A donor in a parabolic wire and a transverse magnetic field

The confinement has ω_x = 0.25 and ω_z = 0.25, and B = 0.5 lies along z. In effective atomic units and without spin, H = ½(p + A)² + 0.03125x² + 0.03125z² − 1/r, with A = (0, ½x, 0). Enclose E, the lowest level with odd parity under (x, y) → (−x, −y) and odd parity under z → −z, in the 3D continuum.

Bounds, including intermediate ones, are rounded outwards (lower ones down, upper ones up), and each ε up to which W ≥ 0 is proved is rounded down. Gaps and percentages come from the printed numbers.

Expanded, H = H₀ − 1/r with H₀ = ½p² + (5/32)x² + 0.03125z² + ½x p_y. Its normal modes have Ω⁴ − 0.3125Ω² = 0, or Ω = 0 and 0.5590; Ω = 0.25 along z, with one quantum of 0.25 for the odd parity. So its spectrum in the sector starts at E₀ ≈ 0.6545.

By the diamagnetic inequality in the half-space z > 0, 0.245(p + A)² − 1/r ≥ −0.125/0.49. The rest of H is at least 0.4234, so E ≥ 0.1682. Giving 0.095p² to the attraction puts its level n = 3 at −(1/18)/0.19. Then H₀ − 0.095p² has Ω⁴ − 0.253125Ω² = 0, or Ω = 0 and 0.5031; Ω = 0.225 along z, with one quantum of 0.225 for the odd parity, so it's at least 0.5890. Together, E ≥ 0.2966. From above, the trial function r² e^(−λr) with nℓ, m = 3d, −1 has ⟨H⟩ = 0.5λ² − (1/3)λ − 0.25 + 0.8125/λ², and λ = 1.2 gives E ≤ 0.6343.

To prove E ≥ ε, show that H − ε has no negative eigenvalue. For a share t of the kinetic energy, write H − ε = [t(p² + λ²)/2 − 1/r] + W. The bracket is diagonal in the Sturmians, which are Coulomb functions with the common exponent λ and ⟨1/r⟩ = 1. Its entries are tλn − 1, with n = radial nodes + ℓ + 1, so only the first few are negative. If W ≥ 0, then W ≥ WP(PWP)⁻¹PW for any projector P (Aronszajn), and with P on a few Sturmians that leaves a finite matrix.

Now P takes all Sturmians with n ≤ N. The upper bound is Rayleigh–Ritz's in the same shells, with its own λ, and both are checked in interval arithmetic.
N | functions | λ | t | lower | upper | gap/binding | seconds, given λ
3 | 2 | 1.5 | 0.197 | 0.364 | 0.56 | 0.71 | 0.02
4 | 4 | 1.5 | 0.195 | 0.367 | 0.50 | 0.48 | 0.02
5 | 10 | 1.5 | 0.1902 | 0.3748 | 0.425 | 0.18 | 0.02
7 | 28 | 1.5 | 0.1885 | 0.3773 | 0.390 | 0.046 | 0.03
9 | 60 | 1.5 | 0.188 | 0.3781 | 0.3824 | 0.016 | 0.04
12 | 140 | 1.5 | 0.1876 | 0.37875 | 0.37987 | 0.0041 | 0.2
16 | 336 | 1.5 | 0.1873 | 0.37920 | 0.379437 | 8.6e-4 | 1
18 | 480 | 2 | 0.117 | 0.379349 | 0.379417 | 2.5e-4 | 2
With E₀ ≈ 0.6545085, the binding energy obeys 0.275091 ≤ E₀ − E ≤ 0.275160, and relative gaps use its lower end. The earlier lower bounds fall short of the best upper one by 77% (diamagnetic inequality) and 30% (shared kinetic energy). For a host like InP (mass 0.08, permittivity 12.5) the energy unit is 13.9 meV, so this level lies about 3.82 meV below E₀ at 4.81 T.

Keeping only the lowest angular momenta, at N = 12 and the same λ, with t searched afresh:
max ℓ | its weight in ψ at N = 18 (uncertified) | lower | upper
2 | 0.9135 | 0.3708 | 0.466
4 | 0.0737 | 0.3767 | 0.398
6 | 0.0104 | 0.3780 | 0.3843
8 | 0.0019 | 0.37858 | 0.3808

At N = 12 and λ = 1.5, a small t leaves more Sturmians with tλn < 1, and a large t makes W ≥ 0 fail sooner:
t | 1/(tλ) | W ≥ 0 is proved up to ε = | lower
0.02 | 33.3 | 0.6254 | none found
0.05 | 13.3 | 0.5816 | none found
0.1 | 6.67 | 0.5084 | 0.368
0.1876 | 3.55 | 0.3788 | 0.37875
0.19 | 3.51 | 0.3753 | 0.37530

The best Ritz function's moments (uncertified), with the first trial's in brackets, are ⟨1/r⟩ ≈ 0.335 (0.400), ⟨x²⟩ ≈ 1.76 (2.78), ⟨y²⟩ ≈ 5.24 (2.78), ⟨z²⟩ ≈ 4.98 (4.17) and ⟨L_z⟩ ≈ −0.379 (−1.00).

Other levels, bounded the same way:
sector | level | lower | upper | level − E ≥ | ≤
even m, even in z | 1 | −0.40174 | −0.40173 | −0.78116 | −0.78107
even m, odd in z | 1 | 0.24374 | 0.24377 | −0.13568 | −0.13557
odd m, even in z | 1 | 0.02489 | 0.02496 | −0.35453 | −0.35438

Varying B:
B | E₀ | binding at least | at most
0.175 | 0.5276 | 0.19882 | 0.19891
0.35 | 0.5901 | 0.24262 | 0.24280
0.5 | 0.6545 | 0.27509 | 0.27516
0.7 | 0.7467 | 0.30979 | 0.31031